Lowest energy at 5/2 flux quanta per cell in a square lattice with plane group p4

A spinless charge in the infinite plane has H = (−i∇ − A)² + V, with

V = −0.2 C₁ + 0.1 C₂ − 0.2 C₃
C₁ = cos x + cos y
C₂ = cos 2x + cos 2y
C₃ = cos(2x − y) + cos(x + 2y)

Lengths are in units of a/2π and energies of (2πħ/a)²/2m, for a square of side a. Reciprocal vectors G = (h, j) have integer entries, and |G|² = h² + j². The field B = curl A is uniform, and B times the cell's area is 2π × 5/2. Bound the bottom E₀ of the spectrum.

Bounds are rounded outwards (lower ones down, upper ones up) unless marked ≈, and the factors exp(−X/2) and √(1 − exp(−X)) below are rounded up. Percentages come from the printed numbers.

The cell's area is 4π², so B ≈ 0.3978874, and without V the Landau levels are (2n + 1)B. Term by term V ≥ −(0.2×2 + 0.1×2 + 0.2×2) = −1, and subdividing the cell proves V ≥ v = −0.601. Hence E₀ ≥ B + v ≥ −0.204. By the diamagnetic inequality, E₀ is also at least its value with no field, which plane waves put above −0.047. To mix the two, let K = (−i∇ − A)² ≥ B and write H = 0.7K + (0.3K + V). The bracket is at least the bottom of −0.3∇² + V, which plane waves put above −0.133. So E₀ ≥ 0.7B − 0.133 ≥ 0.145, better than either.

Let P project on the lowest Landau level. It turns a wave exp(iG·r) into exp(−X/2) times a unitary, with X = |G|²/2B. These are the waves of V and V²:

wave | G² | sum of coefficients' sizes ≤ | X | exp(−X/2) ≤
C₁ | 1 | 2 | 1.257 | 0.534
C₂ | 4 | 2 | 5.0265 | 0.082
C₃ | 5 | 2 | 6.28 | 0.044
C₄ = cos x cos y | 2 | 1 | 2.513 | 0.285
C₅ = cos(2x + y) + cos(x − 2y) | 5 | 2 | 6.28 | 0.044
C₆ = cos 2x cos 2y | 8 | 1 | 10.1 | 0.007
C₇ = cos 3x + cos 3y | 9 | 2 | 11.3 | 0.004
C₈ = cos(3x + y) + cos(x − 3y) | 10 | 2 | 12.6 | 0.002
C₉ = cos(3x − y) + cos(x + 3y) | 10 | 2 | 12.6 | 0.002
C₁₀ = cos(3x + 2y) + cos(2x − 3y) | 13 | 2 | 16.3 | 0.001
C₁₁ = cos 4x + cos 4y | 16 | 2 | 20.1 | 0.001
C₁₂ = cos(4x − y) + cos(x + 4y) | 17 | 2 | 21.4 | 0.001
C₁₃ = cos(4x − 2y) + cos(2x + 4y) | 20 | 2 | 25.1 | 0.001

So ‖PVP‖ ≤ 0.4×0.534 + 0.2×0.082 + 0.4×0.044 = 0.2476. Each wave leaks out of the level with amplitude √(1 − exp(−X)), so the squared coupling to higher levels is at most (0.4×0.846 + 0.2×0.997 + 0.4×1)² ≤ 0.880. It's also at most ‖PV²P‖, and
V² = 0.09 − 0.04 C₁ + 0.06 C₂ − 0.02 C₃ + 0.16 C₄ − 0.04 C₅ + 0.1 C₆ − 0.02 C₇ + 0.04 C₈ + 0.04 C₉ − 0.02 C₁₀ + 0.005 C₁₁ − 0.02 C₁₂ + 0.02 C₁₃
makes that at most 0.09 + 0.08×0.534 + 0.12×0.082 + 0.04×0.044 + 0.16×0.285 + 0.08×0.044 + 0.1×0.007 + 0.04×0.004 + 0.08×0.002 + 0.08×0.002 + 0.04×0.001 + 0.01×0.001 + 0.04×0.001 + 0.04×0.001 ≤ 0.195. The two blocks of H are at least B − 0.2476 ≥ 0.1502 and 3B + v ≥ 0.5926. The 2×2 matrix with that diagonal and squared coupling 0.195 gives E₀ ≥ −0.123, which is no improvement. From above, the level's Gaussian state damps each wave by exp(−X). Centred at (0, 0)π, where C₁ ≈ 2.00, C₂ ≈ 2.00 and C₃ ≈ 2.00, it gives E₀ ≤ 0.285.

The unitaries for (1, 0) and (0, 1) commute up to exp(±2πi × 2/5), so they reduce to 5×5 clock and shift matrices, times phases exp(iθ₁) and exp(iθ₂). Now let P keep N levels. At each θ, Ritz's method gives an upper bound. Any E < (2N + 1)B + v is a lower one if no eigenvalue falls below it on subtracting [PV²P − (PVP)²]/[(2N + 1)B + v − E] (Schur). The best state's energy is stationary in θ, so a grid of half-spacing δ misses it by at most ½Σ|V(G)|(|h| + |j|)²δ² ≈ 2.40δ², an allowance that the lower bounds include.

N | (2N + 1)B + v | E₀ ≥ | E₀ ≤ | width/(B − E₀) | allowance for θ | time
1 | 0.59 | 0.126 | 0.274 | 96% | 0.0029 | 0.1 s
2 | 1.39 | 0.218 | 0.260 | 27% | 0.00032 | 2.0 s
4 | 2.98 | 0.2378 | 0.2478 | 6.5% | 0.00032 | 2.7 s
8 | 6.16 | 0.2422 | 0.2443 | 1.4% | 0.00032 | 4.7 s
20 | 15.71 | 0.24269 | 0.24303 | 0.22% | 0.00032 | 20 s

So 0.24269 ≤ E₀ ≤ 0.24303, and the lattice lowers the energy by between 0.15485 and 0.15520. The table's percentages take B − E₀ as 0.15485. The lowest level's upper bound alone finds 80% of the proved 0.15485. At other fields:

flux quanta | B | E₀ | B − E₀
0 | 0 | [−0.047, −0.046] | [0.046, 0.047]
2 | 0.3183 | [0.175, 0.176] | [0.142, 0.144]
5/2 | 0.3978874 | [0.24269, 0.24303] | [0.15485, 0.15520]
6 | 0.9549 | [0.689, 0.691] | [0.263, 0.266]